Ising model on the close-packed bilayer, with J₁, J₁′, J₃, W and h

The infinite close-packed bilayer consists of the integer points (x, y, z) with z = 0 or 1 and x − y ≡ z mod 3, with metric R² = x² + xy + y² + 2z². Each site has a spin σ = ±1, and H = Σ J σᵢσⱼ + Σ W σᵢσⱼσₖ − Σ h σᵢ, counting each pair once, with couplings labelled by symmetry class. W acts on every image of the equilateral triangle (0,0,0), (1,1,0), (1,0,1) (3 per site).

class | R² | example | pairs per site
1 | 3 | (0,0,0) to (1,1,0), Δz = 0 | 3
1′ | 3 | (0,0,0) to (1,0,1), Δz = ±1 | 3/2
3 | 9 | (0,0,0) to (3,0,0), Δz = 0 | 3

Bound the ground-state energy per site, E₀, for (J₁, J₁′, J₃, W, h) = (3, 2, 1, 1, 19), (20, 9, −1, −4, 4) and (8, 7, −2, 2, 53).

With spatial averages M = ⟨σ⟩, C = ⟨σᵢσⱼ⟩ and T = ⟨σᵢσⱼσₖ⟩, the energy per site is E = 3J₁C₁ + (3/2)J₁′C₁′ + 3J₃C₃ + 3WT − hM. An inequality that holds in every state of a small cluster can be averaged over all the cluster's symmetry images. That makes it a linear constraint on these moments in any configuration, periodic or not. Below, a, b, c, … are the values on a cluster's sites, in order, and brackets give the classes of their pairs. Each step adds a constraint that the last optimum violates, and minimizes E again. The steps were picked from a wider search, with the final certificate known.

For (3, 2, 1, 1, 19), E = −19M + 9C₁ + 3C₁′ + 3C₃ + 3T. Term by term, E ≥ −37 at the moments (M, C₁, C₁′, C₃, T) = (1, −1, −1, −1, −1).
On the pair a (0,0,0), b (1,1,0) [in class 1], L₁ = ⟨(1−a)(1−b)⟩ = 1 − 2M + C₁ ≥ 0. It was −2 at the last optimum; now linear programming gives E ≥ −19 at (1, 1, −1, −1, −1).
On (0,0,0), (3,0,0) [in class 3], L₂ = ⟨(1−a)(1−b)⟩ = 1 − 2M + C₃ ≥ 0. It was −2; now E ≥ −18 at (0, −1, −1, −1, −1).
On the equilateral triangle a (0,0,0), b (1,1,0), c (1,0,1) [ab in class 1; ac, bc in 1′], ⟨(a+b+c)²⟩ = 3 + 2C₁ + 4C₁′ ≥ 1, as the sum is odd, so L₃ = 1 + C₁ + 2C₁′ ≥ 0. It was −2; now E ≥ −15 at (0, −1, 0, −1, −1).
On (0,0,0), (1,1,0), (−1,2,0) [all pairs in class 1], (a+b+c)² ≥ 1 gives L₄ = 1 + 3C₁ ≥ 0. It was −2; now E ≥ −43/3 at (1/3, −1/3, −1/3, −1/3, −1).
On the regular tetrahedron a (2,−1,0), b (0,0,0), c (1,1,0), d (1,0,1) [ab, ac, bc in 1; ad, bd, cd in 1′], ⟨(a+b+c+d−1)²⟩ = 5 − 8M + 6C₁ + 6C₁′ ≥ 1, so L₅ = 2 − 4M + 3C₁ + 3C₁′ ≥ 0. It was −4/3; now E ≥ −13 at (1/3, −1/3, 1/9, −1/3, −1).
On (0,0,0), (1,1,0), (1,0,1) [ab in 1; ac, bc in 1′; abc in T], L₆ = ⟨(1−a)(1−b)(1+c)⟩ = 1 − M + C₁ − 2C₁′ + T ≥ 0. It was −8/9; now E ≥ −83/7 at (5/7, 3/7, −1/7, 3/7, −1).
On (0,0,0), (1,1,0), (1,0,1) [ab in class 1; abc in T], ⟨(1−a)(1+b)(1−c) + (1+a)(1−b)(1−c)⟩ = 2 − 2M − 2C₁ + 2T, so L₇ = 1 − M − C₁ + T ≥ 0. It was −8/7; now E ≥ −11 at (1/2, 0, 0, 0, −1/2).
The certificate is E + 11 = 3L₂ + (5/2)L₅ + (9/4)L₆ + (3/4)L₇, in which no term is negative. From above, a search of periodic cells suggests σ = −1 only at (0,0,0), (0,2,1), with periods (2,2,0), (−2,4,0) (8-site cell). Per cell 12 of 24, 6 of 12 and 12 of 24 pairs are antiparallel, which matches the optimum, so E₀ = −11.
Relative to the ordering energy (a uniformly random configuration’s energy minus this one’s), 11, the gap went 236%, 73%, 64%, 36%, 30%, 18%, 7.8%, 0, and dropping one constraint reopens it to 27% (L₂), 30% (L₅), 18% (L₆) or 7.8% (L₇). The simpler choice of σ = −1 only where y ≡ 0 mod 3 (6-site cell) has moments (1/3, −1/3, 1/9, 1, −1/9), so the certificate's nonzero terms are L₂ = 4/3 and L₇ = 8/9, and it lies 3·(4/3) + (3/4)·(8/9) = 14/3 above the lower bound.

For (20, 9, −1, −4, 4), E = −4M + 60C₁ + (27/2)C₁′ − 3C₃ − 12T. With L₁ to L₇, E ≥ −79/2 at (0, −1/3, −1/3, 1, 1).
On the sites of L₆, L₈ = ⟨(1−a)(1−b)(1−c)⟩ = 1 − 3M + C₁ + 2C₁′ − T ≥ 0. It was −1; now E ≥ −229/6 at (−1/3, −1/3, −1/3, 1, 1).
On the sites of L₅, ⟨(a+b+c+d+1)²⟩ = 5 + 8M + 6C₁ + 6C₁′ ≥ 1, so L₉ = 2 + 4M + 3C₁ + 3C₁′ ≥ 0. It was −4/3; now E ≥ −1211/34 at (−3/17, −1/3, −5/51, 1, 1).
On the sites of L₆, L₁₀ = ⟨(1+a)(1+b)(1−c)⟩ = 1 + M + C₁ − 2C₁′ − T ≥ 0. It was −16/51; now E ≥ −477/14 at (−1/7, −1/3, −1/7, 1, 17/21).
On the regular tetrahedron a (2,−1,0), b (0,0,0), c (1,1,0), d (1,0,1) [ab, ac, bc in class 1; abd, acd, bcd in T], ⟨(1−a)(1−b)(1−c)(1−d) + (1+a)(1+b)(1+c)(1−d)⟩ = 2 − 2M + 6C₁ − 6T, so L₁₁ = 1 − M + 3C₁ − 3T ≥ 0. It was −16/7; now E ≥ −55/2 at (0, −1/3, −1/3, 1, 0).
On a (0,0,0), b (1,1,0), c (−1,2,0), d (0,3,0), e (1,0,1), f (0,2,1), add these lines, whose means follow the arrows:
  ab + ac + bc + ef → 4C₁
  2df + ae + be + bf + cf → 6C₁′
  −2ad → −2C₃
  ce − af → 0, in a further class 2, with R² = 6
Over 2⁶ states the least sum is −4, so L₁₂ = 2 + 2C₁ + 3C₁′ − C₃ ≥ 0. It was −2/3; now E ≥ −51/2 at (0, −1/3, −1/3, 1/3, 0).
The certificate is E + 51/2 = (53/4)L₄ + (9/8)L₈ + (3/4)L₉ + (29/8)L₁₁ + 3L₁₂. Take σ = −1 only where y + 2z ≡ 0, 1 mod 4 (8-site cell). Per cell 16 of 24, 8 of 12 and 8 of 24 pairs are antiparallel, which matches the optimum, so E₀ = −51/2.
Relative to the ordering energy, 51/2, the gap went 55%, 50%, 40%, 34%, 7.8%, 0, and dropping one constraint reopens it to 49% (L₄), 32% (L₁₁) or 7.8% (L₁₂). Dropping just L₈ or L₉ costs nothing. For general couplings the multipliers are (8J₁ − 2J₁′ + 4J₃ + 9W + h)/8 on L₄, (6J₁′ + 36J₃ + 3W + 3h)/16 on L₈, (2J₁′ + 12J₃ − W − h)/8 on L₉, (−2J₁′ − 12J₃ − 17W − h)/16 on L₁₁ and −3J₃ on L₁₂. Varying W alone, the proof holds for −10 ≤ W ≤ −10/17.

For (8, 7, −2, 2, 53), E = −53M + 24C₁ + (21/2)C₁′ − 6C₃ + 6T. With L₁ to L₁₂, E ≥ −71/2 at (1/2, 0, 0, 1, −1/2).
On a (2,−1,0), b (0,0,0), c (3,0,0), d (1,1,0), e (1,0,1), f (0,2,1) [ab, ac, ad, bd, cd, ef in 1; ae, be, de, df in 1′; bf, ce in 2; bc in 3; af, cf in a further class 3′, with R² = 9], ⟨(a+2b−c+d+2e+f−3)²⟩ = 21 − 36M + 10C₁ + 18C₁′ − 4C₃ ≥ 1, so L₁₃ = 10 − 18M + 5C₁ + 9C₁′ − 2C₃ ≥ 0. It was −1; now E ≥ −471/14 at (3/7, −1/7, 1/21, 1, −1/3).
On a (0,0,0), b (1,1,0), c (−1,2,0), d (0,3,0), e (1,0,1), f (−1,1,1), g (0,2,1), add:
  −(a + g) − 2(b + c) − 3(e + f) → −12M
  bc + ef + eg + fg → 4C₁
  4dg − (bg + cg) → 2C₁′
  −6ad → −6C₃
  2(bf + ce) − 4ag → 0, in class 2
  abe + acf + aef + bcg + bdg + beg + cdg + cfg → 8T
Over 2⁷ states the least sum is −12, so L₁₄ = 6 − 6M + 2C₁ + C₁′ − 3C₃ + 4T ≥ 0. It was −8/7; now E ≥ −63/2 at (1/2, 0, 0, 1/3, −1/2).
The certificate is E + 63/2 = (57/4)L₁ + (5/4)L₅ + (3/8)L₇ + (19/8)L₈ + 2L₁₄. Take σ = −1 only where y + 2z ≡ 0 mod 4 (8-site cell). Per cell 12 of 24, 6 of 12 and 8 of 24 pairs are antiparallel, which matches the optimum, so E₀ = −63/2.
Relative to the ordering energy, 63/2, the gap went 13%, 6.8%, 0, and dropping one constraint reopens it to 5.3% (L₅), 0.35% (L₇), 1.4% (L₈) or 6.8% (L₁₄). Dropping just L₁ costs nothing. As C₁′ = −(3/4)L₁ + (1/4)L₅ + (1/8)L₇ + (1/8)L₈, any configuration within ε of E₀ has −(1/19)ε ≤ C₁′ ≤ (1/3)ε.

The searches whose results were kept took 1 s.